Ising model on the square-kagome lattice, with J₁, J₂, J₃, J₄ and J₅

The infinite square-kagome lattice has sites (−1,−1), (1,−1), (−1,1), (1,1) of type A and (3,0), (0,3) of type B, repeated with periods (6,0) and (0,6), with metric R² = x² + y². Each site has a spin σ = ±1, and H = Σ J σᵢσⱼ, counting each pair once, with couplings labelled by symmetry class.

class | R² | example | pairs per site
1 | 4 | (−1,1) to (1,1), A–A | 2/3
2 | 5 | (1,1) to (3,0), A–B | 4/3
3 | 8 | (−1,−1) to (1,1), A–A | 1/3
4 | 16 | (1,1) to (5,1), A–A | 2/3
5 | 17 | (1,1) to (−3,0), A–B | 4/3

Bound the ground-state energy per site, E₀, for (J₁, J₂, J₃, J₄, J₅) = (3, 2, 1, −1, 1), (5, 2, 4, 4, −3), (3, 1, 1, 2, 3), (−12, 7, 5, 4, −6) and (−20, −2, 13, 7, 6).

With spatial averages C = ⟨σᵢσⱼ⟩, the energy per site is E = (2/3)J₁C₁ + (4/3)J₂C₂ + (1/3)J₃C₃ + (2/3)J₄C₄ + (4/3)J₅C₅. An inequality that holds in every state of a small cluster can be averaged over all the cluster's symmetry images. That makes it a linear constraint on these moments in any configuration, periodic or not. Below, a, b, c, … are the values on a cluster's sites, in order, and brackets give the classes of their pairs. Each step adds a constraint that the last optimum violates, and minimizes E again. The steps were picked from a wider search, with the final certificate known.

For (3, 2, 1, −1, 1), E = 2C₁ + (8/3)C₂ + (1/3)C₃ − (2/3)C₄ + (4/3)C₅. Term by term, E ≥ −7 at the moments (C₁, C₂, C₃, C₄, C₅) = (−1, −1, −1, 1, −1).
On the triangle a (1,−1), b (3,0), c (1,1) [ac in class 1; ab, bc in 2], ⟨(a+b+c)²⟩ = 3 + 2C₁ + 4C₂ ≥ 1, as the sum is odd, so L₁ = 1 + C₁ + 2C₂ ≥ 0. It was −2 at the last optimum; now linear programming gives E ≥ −13/3 at (−1, 0, −1, 1, −1).
On the triangle a (1,−1), b (−3,0), c (1,1) [ac in 1; ab, bc in 5], (a+b+c)² ≥ 1 gives L₂ = 1 + C₁ + 2C₅ ≥ 0. It was −2; now E ≥ −3 at (−1, 0, −1, 1, 0).
On (1,−1), (−1,1), (1,1) [ac, bc in 1; ab in 3], (a+b+c)² ≥ 1 gives L₃ = 1 + 2C₁ + C₃ ≥ 0. It was −2, but (0, −1/2, −1, 1, −1/2) still reaches −3.
On (−1,−1), (3,0), (1,1) [bc in 2; ac in 3; ab in 5], (a+b+c)² ≥ 1 gives L₄ = 1 + C₂ + C₃ + C₅ ≥ 0. It was −1; now E ≥ −25/9 at (−1/3, −1/3, −1/3, 1, −1/3).
On a (−1,−1), b (1,−1), c (3,0), d (−1,1), e (1,1) [ab, ad, be, de in 1; bc, ce in 2; ae, bd in 3; ac, cd in 5], ⟨(a+b+c+d+e)²⟩ = 5 + 8C₁ + 4C₂ + 4C₃ + 4C₅ ≥ 1, so L₅ = 1 + 2C₁ + C₂ + C₃ + C₅ ≥ 0. It was −2/3; now E ≥ −8/3 at (0, −1/2, 0, 1, −1/2).
The certificate is E + 8/3 = (7/6)L₁ + (1/2)L₂ + (1/6)L₄ + (1/6)L₅ + (2/3)(1 − C₄), in which no term is negative. From above, a search of periodic cells suggests σ = −1 only at (1,−1), (5,−1), (−1,1), (1,1), (5,1), (7,1), (−1,5), (1,5), (5,5), (7,5), (1,7), (5,7), with periods (12,0), (0,12) (24-site cell). Per cell 8 of 16, 24 of 32, 4 of 8, 0 of 16 and 24 of 32 pairs are antiparallel, which matches the optimum, so E₀ = −8/3.
Relative to the ordering energy (a uniformly random configuration’s energy minus this one’s), 8/3, the gap went 163%, 63%, 13%, 13%, 4.2%, 0, and dropping one constraint reopens it to 54% (L₁), 21% (L₂), 13% (L₄) or 4.2% (L₅). For general couplings the multipliers are (4J₂ − J₃)/6 on L₁, (4J₅ − J₃)/6 on L₂, (2J₂ + J₃ + 2J₅ − 2J₁)/6 on L₄, (2J₁ − 2J₂ + J₃ − 2J₅)/6 on L₅ and −2J₄/3 on (1 − C₄). Varying J₂ alone, the proof holds for 3/2 ≤ J₂ ≤ 5/2. Below 3/2 the structure is beaten by σ = −1 only where x + y ≡ 0, 1 mod 4 (12-site cell), with moments (−1, 0, 1, 1, 0). Above 5/2 it is beaten by σ = +1 on type A and σ = −1 on type B, with moments (1, −1, 1, 1, −1).

For (5, 2, 4, 4, −3), E = (10/3)C₁ + (8/3)C₂ + (4/3)C₃ + (8/3)C₄ − 4C₅. With L₁ to L₅, E ≥ −28/3 at (0, −1/2, −1, −1, 1).
On the sites of L₂, (a−b+c)² ≥ 1 gives L₆ = 1 + C₁ − 2C₅ ≥ 0. It was −1; now E ≥ −22/3 at (0, −1/2, −1, −1, 1/2).
On (3,0), (1,1), (5,1) [ab, ac in 2; bc in 4], (a+b+c)² ≥ 1 gives L₇ = 1 + 2C₂ + C₄ ≥ 0. It was −1; now E ≥ −6 at (0, 0, −1, −1, 1/2).
On the sites of L₄, (a−b+c)² ≥ 1 gives L₈ = 1 − C₂ + C₃ − C₅ ≥ 0. It was −1/2; now E ≥ −86/15 at (−1/5, 0, −3/5, −1, 2/5).
On the sites of L₅, ⟨(a+b−c+d+e)²⟩ = 5 + 8C₁ − 4C₂ + 4C₃ − 4C₅ ≥ 1, so L₉ = 1 + 2C₁ − C₂ + C₃ − C₅ ≥ 0. It was −2/5; now E ≥ −16/3 at (0, 0, −1/2, −1, 1/2).
The certificate is E + 16/3 = (4/3)L₆ + 2L₇ + (1/3)L₈ + L₉ + (2/3)(1 + C₄). Take σ = −1 only at (−1,−7), (3,−6), (−1,−5), (5,−5), (0,−3), (6,−3), (−7,−1), (−5,−1), (1,−1), (7,−1), (−3,0), (3,0), (−1,1), (1,1), (7,1), (−6,3), (0,3), (−7,5), (−5,5), (5,5), (−3,6), (−1,7), (1,7), (1,13), with periods (12,12), (12,−12) (48-site cell). Per cell 16 of 32, 32 of 64, 12 of 16, 32 of 32 and 16 of 64 pairs are antiparallel, which matches the optimum, so E₀ = −16/3.
Relative to the ordering energy, 16/3, the gap went 75%, 38%, 13%, 7.5%, 0, and dropping one constraint reopens it to 31% (L₆), 38% (L₇), 4.2% (L₈) or 7.5% (L₉). The simpler choice of σ = −1 only where x − y ≡ 1, 2 mod 3 (6-site cell) has moments (−1, 0, 1, −1, 0), so the certificate's nonzero term is L₈ = 2, and it lies (1/3)·2 = 2/3 above the lower bound.

For (3, 1, 1, 2, 3), E = 2C₁ + (4/3)C₂ + (1/3)C₃ + (4/3)C₄ + 4C₅. With L₁ to L₉, E ≥ −7/2 at (0, 0, −1/2, −1, −1/2).
The certificate is E + 7/2 = (11/6)L₂ + (1/4)L₄ + (1/12)L₅ + (1/2)L₇ + (5/6)(1 + C₄). Take σ = −1 only at (0,−9), (−1,−7), (1,−7), (3,−6), (5,−5), (6,−3), (−1,−1), (1,−1), (7,−1), (−9,0), (9,0), (−7,1), (−5,1), (1,1), (7,1), (−6,3), (−1,5), (5,5), (−3,6), (−1,7), (5,7), (7,7), (0,9), (1,11), with periods (12,12), (12,−12) (48-site cell). Per cell 16 of 32, 32 of 64, 12 of 16, 32 of 32 and 48 of 64 pairs are antiparallel, which matches the optimum, so E₀ = −7/2.
Relative to the ordering energy, 7/2, dropping one constraint reopens the gap to 71% (L₂), 4.8% (L₄), 0.95% (L₅) or 24% (L₇). As C₂ = (1/2)L₇ − (1/2)(1 + C₄), any configuration within ε of E₀ has −(3/5)ε ≤ C₂ ≤ ε.

For (−12, 7, 5, 4, −6), E = −8C₁ + (28/3)C₂ + (5/3)C₃ + (8/3)C₄ − 8C₅. With L₁ to L₉, E ≥ −73/3 at (1, −1, −1, 1, 1).
On (3,0), (−1,1), (1,1) [bc in 1; ac in 2; ab in 5], (a−b+c)² ≥ 1 gives L₁₀ = 1 − C₁ + C₂ − C₅ ≥ 0. It was −2; now E ≥ −37/3 at (1, 0, −1, −1, 0).
On the sites of L₃, (a+b−c)² ≥ 1 gives L₁₁ = 1 − 2C₁ + C₃ ≥ 0. It was −2; now E ≥ −101/9 at (1/3, 0, −1/3, −1, 2/3).
On a (1,−1), b (5,−1), c (3,0), d (−1,1), e (1,1), f (5,1), g (7,1), k (0,3), l (6,3), m (−1,5), o (1,5), p (5,5), r (7,5), s (3,6), t (1,7), u (5,7), add these lines, whose means follow the arrows:
  −2(ae + bf + de + fg + mo + ot + pr + pu) → −16C₁
  ce + cf + ek + fl + ko + lp + os + ps − 2(ac + bc + dk + gl + km + lr + st + su) → −8C₂
  4(ad + bg + mt + ru) → 16C₃
  2(ab + dm + gr + tu) + ef + eo + fp + op → 12C₄
  −2(ak + bl + cd + cg + kt + lu + ms + rs) → −16C₅
Over 2¹⁶ states the least sum is −28, so L₁₂ = 7 − 4C₁ − 2C₂ + 4C₃ + 3C₄ − 4C₅ ≥ 0. It was −4/3; now E ≥ −163/15 at (1/5, −1/5, −3/5, −3/5, 3/5).
The certificate is E + 163/15 = (2/5)L₆ + (28/15)L₇ + (92/15)L₁₀ + (3/5)L₁₁ + (4/15)L₁₂. Take σ = −1 only at (1,−7), (0,−3), (1,−1), (−9,0), (−3,0), (−7,1), (−5,1), (1,1), (−1,5), (5,5), (3,6), (−1,7), (0,9), with periods (12,−6), (6,12) (30-site cell). Per cell 8 of 20, 24 of 40, 8 of 10, 16 of 20 and 8 of 40 pairs are antiparallel, which matches the optimum, so E₀ = −163/15.
Relative to the ordering energy, 163/15, the gap went 124%, 13%, 3.3%, 0, and dropping one constraint reopens it to 17% (L₇), 93% (L₁₀), 1.2% (L₁₁) or 3.3% (L₁₂). Dropping just L₆ costs nothing. In this structure (0,3) and (3,24) and their periodic copies can each change at no cost, and no two share a term, so the residual entropy is at least (1/15) ln 2 per site.

For (−20, −2, 13, 7, 6), E = −(40/3)C₁ − (8/3)C₂ + (13/3)C₃ + (14/3)C₄ + 8C₅. With L₁ to L₁₂, E ≥ −73/3 at (1, 1, 1, −1, −1).
On the sites of L₁₀, (a+b−c)² ≥ 1 gives L₁₃ = 1 − C₁ − C₂ + C₅ ≥ 0. It was −2; now E ≥ −143/9 at (1/3, 0, −1/3, −1, −2/3).
On the sites of L₁₂, add:
  −2(ae + bf + de + fg + mo + ot + pr + pu) → −16C₁
  2(ac + bc + dk + gl + km + lr + st + su) − (ce + cf + ek + fl + ko + lp + os + ps) → 8C₂
  4(ad + bg + mt + ru) → 16C₃
  2(ab + dm + gr + tu) + ef + eo + fp + op → 12C₄
  2(ak + bl + cd + cg + kt + lu + ms + rs) → 16C₅
Over 2¹⁶ states the least sum is −28, so L₁₄ = 7 − 4C₁ + 2C₂ + 4C₃ + 3C₄ + 4C₅ ≥ 0. It was −4/3; now E ≥ −46/3 at (1/2, 0, 0, −1, −1/2).
The certificate is E + 46/3 = (17/12)L₇ + (8/3)L₁₁ + (19/3)L₁₃ + (5/12)L₁₄ + 2(1 + C₄). Take σ = +1 only where 2x + 3y ≡ 0, 1, 3, 5, 19, 21, 23 mod 24 (24-site cell). Per cell 4 of 16, 16 of 32, 4 of 8, 16 of 16 and 24 of 32 pairs are antiparallel, which matches the optimum, so E₀ = −46/3.
Relative to the ordering energy, 46/3, the gap went 59%, 3.6%, 0, and dropping one constraint reopens it to 12% (L₇), 17% (L₁₁), 59% (L₁₃) or 3.6% (L₁₄). For general couplings the multipliers are (8J₂ + 2J₅ − 3J₁ − 3J₃)/12 on L₇, (−J₁ − 2J₅)/3 on L₁₁, (2J₅ − J₁ − J₃)/3 on L₁₃, (J₁ + J₃ + 2J₅)/12 on L₁₄ and (2J₄ − 2J₂ − 2J₅)/3 on (1 + C₄). Varying J₃ alone, the proof holds for 8 ≤ J₃ ≤ 56/3. Below 8 the structure is beaten by σ = −1 only at (0,−3), (−1,−1), (1,−1), (−1,1), (1,1), with periods (6,6), (6,−6) (12-site cell), with moments (1, 0, 1, −1, 0).

The searches whose results were kept took 0.7 s.